Freezing one spin at a time: a lower bound for a 12-site piece of the square lattice in the Hubbard model

The sites, with one orbital each, lie on a square grid:

 1   2   3   4
 5       6   7   8
 9  10  11  12

The 14 nearest-neighbour bonds are 1–2–3–4, 6–7–8, 9–10–11–12, 1–5, 3–6, 4–7, 5–9, 6–11 and 7–12. The Hamiltonian is H = −Σ tᵢⱼhᵢⱼ + U Σ nᵢ↑nᵢ↓, where hᵢⱼ = Σσ (c†ᵢσ cⱼσ + h.c.) hops along a bond. The hopping tᵢⱼ is 1.5 on 1–5 and 5–9, and 1 on the other bonds, with U = 2.

We bound E₀, the lowest energy of this finite lattice model with 10 electrons, from below using only 12×12 matrices.

Bounds are rounded outwards (lower ones down, upper ones up), unless marked “about”. Gaps and percentages come from the printed numbers.

The one-electron levels are ±2.674, ±2.301, ±1.618, ±1.028, ±0.618 and 0 (twice), so 10 free electrons close a shell below a gap of 0.618. Minimizing the one-body part and the interaction separately gives about −16.48. From above, the best determinant found, which breaks spin symmetry with |n↑ − n↓| up to 0.28, gives −12.202 and a Lanczos vector of spin 0 over 627,264 determinants gives E₀ ≤ −12.879, a correlation energy of 0.677.

Every multiplet has a state with five electrons of each spin. Write H = H↑ + H↓, where H↑ has the up spins' one-body terms and half of the interaction. The down electrons don't move in H↑ (a Falicov–Kimball model), so its minimum is found by freezing them on five sites, raising those by 1, and filling the lowest five levels. H↓ has the same minimum. There are 792 patterns, in 416 symmetry classes, and all were bounded in interval arithmetic in 0.02 s. These are the lowest eight and the highest two. A bond is cut if just one of its ends holds a frozen electron.

frozen on | equivalent patterns | bonds cut | moving electrons there | energy ≥
{2, 4, 6, 8, 12} | 2 | 10 | 1.00 | −6.9418
{2, 4, 6, 8, 10} | 2 | 10 | 1.04 | −6.9119
{2, 4, 8, 10, 12} | 1 | 9 | 1.03 | −6.8633
{4, 5, 6, 8, 12} | 1 | 10 | 1.09 | −6.8589
{2, 4, 6, 10, 12} | 1 | 11 | 1.06 | −6.8516
{2, 4, 5, 6, 8} | 2 | 10 | 1.11 | −6.8460
{4, 5, 6, 8, 10} | 2 | 10 | 1.12 | −6.8411
{2, 5, 6, 8, 10} | 1 | 10 | 1.16 | −6.8014
{1, 3, 5, 9, 11} | 1 | 8 | 1.75 | −6.1511
{1, 3, 5, 7, 9} | 2 | 9 | 1.76 | −6.1393

With {2, 4, 6, 8, 12} frozen, the filled levels are −2.419, −2.088, −1.380, −0.731 and −0.324, and the next is 0.564. Before rounding, the filled levels add up to the table's first energy, so E₀ ≥ 2×(−6.9418) = −13.8836. That closes 72% of the distance from −16.48 to the upper bound and leaves 148% of the correlation energy.

Nothing yet makes the frozen and the moving electrons share one density, as the two spins do at Sᶻ = 0 in any multiplet. Adding Σ wᵢ(nᵢ↑ − nᵢ↓) to H↑ and subtracting it from H↓ leaves H unchanged, and keeps the halves mirror images. A moving electron now pays wᵢ and a frozen one −wᵢ. The table gives mean densities per spin and site for the pattern above, each rounded on its own, and tuned values of w, with w₁ = 0.

equivalent sites | frozen | moving | trial state | w
1, 9 | 0 | 0.59 | 0.46 | 0
2, 10 | 1/2 | 0.33 | 0.40 | −0.05
3, 11 | 0 | 0.64 | 0.45 | 0.02
4, 12 | 1 | 0.21 | 0.40 | −0.08
5 | 0 | 0.47 | 0.44 | 0
6 | 1 | 0.19 | 0.32 | −0.13
7 | 0 | 0.64 | 0.45 | 0.02
8 | 1 | 0.14 | 0.36 | −0.13

lowest patterns now | bonds cut | filled levels' sum ≥ | Σw over the pattern | energy ≥
{2, 4, 5, 10, 12} | 10 | −6.8295 | −0.26 | −6.5695
{2, 4, 5, 8, 10} | 9 | −6.8739 | −0.31 | −6.5639
{2, 4, 7, 10, 11} | 9 | −6.7038 | −0.14 | −6.5638
{1, 3, 4, 8, 10} | 8 | −6.8038 | −0.24 | −6.5638
{2, 4, 5, 10, 11} | 9 | −6.7219 | −0.16 | −6.5619
{2, 4, 5, 7, 10} | 10 | −6.7214 | −0.16 | −6.5614

So E₀ ≥ 2×(−6.5695) = −13.1390, and the gap shrinks by 74%, to 38% of the correlation energy. For other U and electron numbers N the same steps give:

U | N | a lowest pattern at w = 0 | bonds cut | E₀ ≥ | with tuned w | E₀ ≤ (determinant)
−4 | 10 | {1, 3, 7, 9, 11} | 14 | −29.751 | −29.128 | −27.248
0.5 | 10 | {2, 4, 6, 8, 12} | 10 | −15.699 | −15.471 | −15.397
4 | 10 | {2, 4, 6, 8, 12} | 10 | −12.287 | −11.219 | −8.985
8 | 10 | {2, 4, 8, 10, 12} | 9 | −10.489 | −9.363 | −6.207
16 | 10 | {2, 3, 4, 8, 10} | 6 | −9.300 | −8.329 | −5.152
2 | 4 | {2, 8} | 3 | −9.803 | −9.317 | −9.079
2 | 6 | {4, 8, 12} | 5 | −12.608 | −11.986 | −11.528
2 | 8 | {4, 6, 8, 12} | 8 | −13.836 | −13.111 | −12.418
2 | 12 | {1, 3, 7, 8, 9, 11} | 13 | −12.032 | −12.032 | −11.048
2 | 14 | {1, 2, 3, 5, 7, 9, 11} | 10 | −9.884 | −9.139 | −8.202
2 | 16 | {1, 2, 3, 5, 7, 9, 10, 11} | 8 | −5.836 | −5.111 | −4.418